Cutting a C₂₀H₁₄ hydrocarbon with four hexagons into fragments: lower bounds in the Hubbard model

The molecule is C₂₀H₁₄, with the SMILES C=CC1=CC=C2C3=CC=CC=C3C(=C)C3=CC=CC1=C32. Its 20 carbons, numbered in that order, have one π orbital each, and the 23 bonds are 1–2–…–14, 15–16–17–18–19–20, 3–19, 6–20, 7–12, 13–15 and 15–20. The Hamiltonian is H = −t Σ hᵢⱼ + U Σ nᵢ↑nᵢ↓, where hᵢⱼ = Σσ (c†ᵢσ cⱼσ + h.c.) hops along a bond. Here t = 1 and U = 3, so energies are in units of t.

We bound E₀, the lowest energy of this finite lattice model with 20 π electrons, using interacting pieces of at most six atoms.

Bounds are rounded outwards (lower ones down, upper ones up), unless marked “about”. Gaps and percentages come from the printed numbers.

From above, the best determinant found, which breaks spin symmetry with |n↑ − n↓| up to 0.80, gives −13.335 and a matrix-product state of bond dimension 300 gives E₀ ≤ −15.501, with a hopping energy of −24.3. For a lower bound, put xᵢ = nᵢ − 1 and qᵢ = xᵢ²/2. Since Σxᵢ = 0, the on-site terms equal 3Σqᵢ. If H is cut into pieces, E₀ is at least the sum of their lowest eigenvalues, each taken over all electron numbers N and spins S (Anderson's bound).

Start with the bonds. Each term is shared equally among those of the 23 pieces that contain it. Like pieces share a row.

piece | how many | N, S | energy ≥
−h₁₂ + 3q₁ + (3/2)q₂ | 1 | 2, 0 | −1.1697
−h₂₃ + (3/2)q₂ + q₃ | 7 | 2, 0 | −1.4704
−h₃,₁₉ + q₃ + q₁₉ | 8 | 2, 0 | −1.5616
−h₄₅ + (3/2)(q₄ + q₅) | 6 | 2, 0 | −1.3861
−h₁₃,₁₄ + q₁₃ + 3q₁₄ | 1 | 2, 0 | −1.2361

So E₀ ≥ −1.1697 − 7×1.4704 − 8×1.5616 − 6×1.3861 − 1.2361 = −33.5080. The pieces' ground states disagree: ⟨q₁₃⟩ is 0.138 in {13, 14} but 0.189 in {13, 15} (the trial state has 0.151). Moving a little of a term to the piece where it contributes the higher energy raises the sum.

The next table tunes the shares, then adds a free-electron piece that spans the whole graph (its minimum is −Σ|one-electron levels|), and then lets overlapping pieces trade terms Sᵢ·Sⱼ, xᵢxⱼ and longer hops that cancel in the sum. A piece that lies inside a larger one is dropped. A linking piece is a bond that those rings miss, with its neighbours if that makes at most six.

pieces | how many | atoms in each | equal | tuned | free piece | trades | gap/hopping energy | seconds
bonds | 23 | 2 | −33.51 | −33.39 | −23.64 | −23.64 | 33% | 3.8
stars (an atom and its neighbours) | 18 | 3–4 | −20.13 | −18.07 | −18.07 | −18.01 | 10% | 6.4
connected triples | 34 | 3 | −22.65 | −20.97 | −19.78 | −19.70 | 17% | 14
hexagons with linking pieces | 6 | 4–6 | −18.98 | −18.43 | −17.99 | −17.83 | 9.6% | 11
connected sets of four | 60 | 4 | −22.81 | −17.81 | −17.81 | −17.30 | 7.4% | 95
bonds with all their neighbours | 21 | 4–6 | −20.12 | −17.49 | −17.49 | −16.74 | 5.1% | 100

For the bonds with all their neighbours, the three steps remove 57%, 0% and 16% of the equal shares' gap. The connected sets of four end above the hexagons with linking pieces, although the latter have up to six atoms. Without the free piece, the tuned bonds do worse than simply dropping U, which gives about −27.42.

Here is a whole certificate on the stars, with the shares from the column “tuned” rounded. A piece's slack is its mean in the trial state less its bound.

piece | copies | N, S | energy ≥ | slack
−h₁₂ − 0.6h₂₃ + 3(q₁ + q₂) − 0.1q₃ | 1 | 3, 1/2 | −1.289 | 0.042
−0.4h₂₃ − 0.6h₃₄ − 0.5h₃,₁₉ + 3.2q₃ + 0.1q₄ | 1 | tie, 3 to 5 electrons | −1.114 | 0.187
−0.4h₃₄ − 0.5h₄₅ − 0.1q₃ + 2.5q₄ + 0.5q₅ | 1 | 3, 1/2 | −0.738 | 0.132
−0.5(h₃,₁₉ + h₁₉,₂₀) − 0.7h₁₈,₁₉ + 0.4q₁₈ + 3.1q₁₉ | 1 | tie, 3 to 5 electrons | −1.301 | 0.216
−0.5h₄₅ − 0.4h₅₆ + 0.4q₄ + 2.4q₅ − 0.1q₆ | 1 | 3, 1/2 | −0.765 | 0.137
−0.6h₅₆ − 0.5(h₆₇ + h₆,₂₀) + 0.1q₅ + 3.1q₆ | 1 | tie, 3 to 5 electrons | −1.221 | 0.207
−0.5(h₆₇ + h₇,₁₂) − 0.7h₇₈ + 3.1q₇ + 0.3q₈ | 1 | tie, 3 to 5 electrons | −1.315 | 0.207
−0.5(h₆,₂₀ + h₁₅,₂₀ + h₁₉,₂₀) + 3q₂₀ | 1 | tie, 2 to 6 electrons | −1.138 | 0.186
−0.3h₇₈ − 0.4h₈₉ − 0.1q₇ + 2.1q₈ + 0.3q₉ | 1 | 2, 0 or 4, 0 | −0.581 | 0.106
−0.5(h₇,₁₂ + h₁₂,₁₃) − 0.6h₁₁,₁₂ + 0.3q₁₁ + 3.1q₁₂ | 1 | tie, 3 to 5 electrons | −1.194 | 0.199
−0.6h₈₉ − 0.5h₉,₁₀ + 0.6q₈ + 2.9q₉ − 0.2q₁₀ | 1 | 2, 0 or 4, 0 | −0.942 | 0.134
−0.5h₉,₁₀ − 0.6h₁₀,₁₁ − 0.2q₉ + 2.9q₁₀ + 0.5q₁₁ | 1 | 2, 0 or 4, 0 | −0.960 | 0.138
−0.4(h₁₀,₁₁ + h₁₁,₁₂) + 0.3q₁₀ + 2.2q₁₁ − 0.1q₁₂ | 1 | 3, 1/2 | −0.680 | 0.109
−0.5(h₁₂,₁₃ + h₁₃,₁₅) − h₁₃,₁₄ + 3(q₁₃ + q₁₄) | 1 | tie, 3 to 5 electrons | −1.404 | 0.078
−0.5(h₁₃,₁₅ + h₁₅,₂₀) − 0.6h₁₅,₁₆ + 3.1q₁₅ + 0.4q₁₆ | 1 | tie, 3 to 5 electrons | −1.182 | 0.199
−0.4(h₁₅,₁₆ + h₁₆,₁₇) − 0.1q₁₅ + 2.3q₁₆ + 0.2q₁₇ | 1 | 3, 1/2 | −0.680 | 0.122
−0.6(h₁₆,₁₇ + h₁₇,₁₈) + 0.3q₁₆ + 2.6q₁₇ + 0.4q₁₈ | 1 | 3, 1/2 | −1.065 | 0.139
−0.4h₁₇,₁₈ − 0.3h₁₈,₁₉ + 0.2q₁₇ + 2.2q₁₈ − 0.1q₁₉ | 1 | 2, 0 or 4, 0 | −0.587 | 0.115

So E₀ ≥ −1.289 − 1.114 − 0.738 − 1.301 − 0.765 − 1.221 − 1.315 − 1.138 − 0.581 − 1.194 − 0.942 − 0.960 − 0.680 − 1.404 − 1.182 − 0.680 − 1.065 − 0.587 = −18.156. The slacks add up to 2.653, which is this certificate's gap up to rounding, and 8% of that lies in the piece on {3, 18, 19, 20}. The best entry in the table of all the cuts gives −16.74 ≤ E₀ ≤ −15.501.